Ground-state bootstrap of two coupled Kerr oscillators and one linear mode with one- and two-photon driving

Bosonic modes a, b and c have, with no cut-off on the number of quanta,
  H = a†²a² + a†a + 3(a†² + a²) + b†²b² + b†b + 3(b†² + b²) + 4c†c + 2(c† + c) − 0.5(a†b†a + a†ab) − 0.5(a†c†a + a†ac).
Bound its lowest eigenvalue E₀ on both sides.

Bounds, including derived ones, are rounded outwards (lower ones down, upper ones up). Widths and growth factors come from the printed numbers.

Means are taken in a ground state, averaged over a → −a and complex conjugation, so they are real. The equations of motion are
  [a, H] = 2a†a² − 0.5b†a − 0.5ab − 0.5c†a − 0.5ac + 6a† + a
  [b, H] = 2b†b² − 0.5a†a + 6b† + b
  [c, H] = −0.5a†a + 4c + 2
Stationarity, ⟨[O, H]⟩ = 0, gives
  O = b: 2⟨b†b²⟩ − 0.5⟨a†a⟩ + 7⟨b⟩ = 0
  O = c: −0.5⟨a†a⟩ + 4⟨c⟩ + 2 = 0
  O = a²: 4⟨a†a³⟩ − ⟨a²b⟩ − ⟨b†a²⟩ − ⟨a²c⟩ − ⟨c†a²⟩ + 4⟨a²⟩ + 12⟨a†a⟩ + 6 = 0
  O = b²: 4⟨b†b³⟩ − ⟨a†ab⟩ + 4⟨b²⟩ + 12⟨b†b⟩ + 6 = 0
  O = c²: −⟨a†ac⟩ + 8⟨c²⟩ + 4⟨c⟩ = 0
No operator lowers the ground energy, so ⟨O†[H, O]⟩ ≥ 0:
  O = a: −2⟨a†²a²⟩ + ⟨a†ab⟩ + ⟨a†ac⟩ − 6⟨a²⟩ − ⟨a†a⟩ ≥ 0
  O = a†: 2⟨a†²a²⟩ − ⟨a†ab⟩ − ⟨a†ac⟩ + 6⟨a²⟩ + 5⟨a†a⟩ − ⟨b⟩ − ⟨c⟩ + 1 ≥ 0
  O = b: −2⟨b†²b²⟩ + 0.5⟨a†ab⟩ − 6⟨b²⟩ − ⟨b†b⟩ ≥ 0
  O = b†: 2⟨b†²b²⟩ − 0.5⟨a†ab⟩ + 6⟨b²⟩ + 5⟨b†b⟩ + 1 ≥ 0
  O = a†a: −12⟨a²⟩ ≥ 0
  O = a†b: 2⟨a†²b†a²b⟩ − 2⟨a†b†²ab²⟩ + 0.5⟨a†²a²b⟩ − ⟨a†b†ab²⟩ − ⟨a†b†abc⟩ + 6⟨b†a²b⟩ − 6⟨a†ab²⟩ + 4⟨a†b†ab⟩ − 2⟨b†²b²⟩ + ⟨a†ab⟩ − ⟨b†b²⟩ − ⟨b†bc⟩ − 6⟨b²⟩ ≥ 0

For a short certificate, H equals −15.3 + Σ v†Gv, where the positive pivots of G's Gaussian elimination show that it is a sum of squares:
  v = (b², a², c, a†a, b, b†, 1), G = [1, 0, 0, 0, 0, 0, 2.51; 0, 0.809, 0, 0, 0, 0, 2.351; 0, 0, 4, −0.5, 0, 0, 2; 0, 0, −0.5, 0.191, −0.269, −0.231, −0.2565; 0, 0, 0, −0.269, 0.577, 0.49, 0; 0, 0, 0, −0.231, 0.49, 0.423, 0; 2.51, 2.351, 2, −0.2565, 0, 0, 14.328], pivots ≈ 1.0, 0.81, 4.0, 0.13, 0.014, 0.0048, 0.18
    v†Gv = a†²a² + b†²b² − 0.5(a†b†a + a†ab) − 0.5(a†c†a + a†ac) + 2.351(a†² + a²) − 0.322a†a + 3(b†² + b²) + b†b + 4c†c + 2(c† + c) + 14.751
  v = (a, a†), G = [0.773, 0.649; 0.649, 0.549], pivots ≈ 0.77, 0.0041
    v†Gv = 0.649(a†² + a²) + 1.322a†a + 0.549
So E₀ ≥ −15.3.

By themselves, squares O†O with O above weight 2 add nothing, since their leading terms can't cancel. They count in the rows that impose both ⟨O†O⟩ ≥ 0 and ⟨O†[H, O]⟩ ≥ 0. The weights are 1 for a and b and 2 for c. The table has the least and greatest ⟨H⟩ that the constraints allow, for all O up to a weight, from exactly checked semidefinite duals. The width between them is relative to 0.285, the best upper bound's gain over the best coherent state, whose energy is about −12.773.

constraints | free moments | lower | upper | width | seconds
squares only | 32 | −13.964 | none | — | 0.03
both, weight 2 | 39 | −13.963 | −7.965 | 21 | 0.08
both, weight 3 | 137 | −13.515 | −10.610 | 10 | 5
both, weight 4 | 341 | −13.0593 | −12.944 | 0.40 | 45

A trial state with 18 oscillator states a mode gives E₀ ≤ −13.0576. With constraints left out at weight 3, each bound's distance from the opposite end of the best interval, [−13.0593, −13.0576], grows by the factor in brackets:

restriction | lower | upper
O above weight 2 only annihilates | −13.941 (×1.9) | −10.107 (×1.2)
O above weight 2 has at most one creation operator | −13.694 (×1.4) | −10.414 (×1.1)
no O above weight 2 mixes modes | −13.607 (×1.2) | −10.419 (×1.1)
⟨O†[H, O]⟩ ≥ 0 only to weight 2, stationarity kept | −13.599 (×1.2) | −10.385 (×1.1)
⟨O†O⟩ only to weight 2 | −13.696 (×1.4) | −9.517 (×1.4)

With ⟨H⟩ at most the trial state's energy, the constraints bound other means, beside uncertified values.

mean of | certified at weight 3 | an optimum with squares only
a†a | [1.56, 2.44] | 2.06
b†b | [2.19, 2.50] | 2.11
c†c | [0.043, 0.111] | 0.089
a†²a² | [4.2, 6.7] | 6.25
a†² + a² | [−5.2, −3.9] | −4.98
a†b†ab | [3.4, 6.0] | 4.94

The best coherent state, rounded to a = 1.6i, b = 0.1 + 1.6i and c = −0.2, gives E₀ ≤ −12.755. The ratio ⟨a†²a²⟩/⟨a†a⟩² is in [0.7, 2.8], which doesn't decide between bunching and antibunching.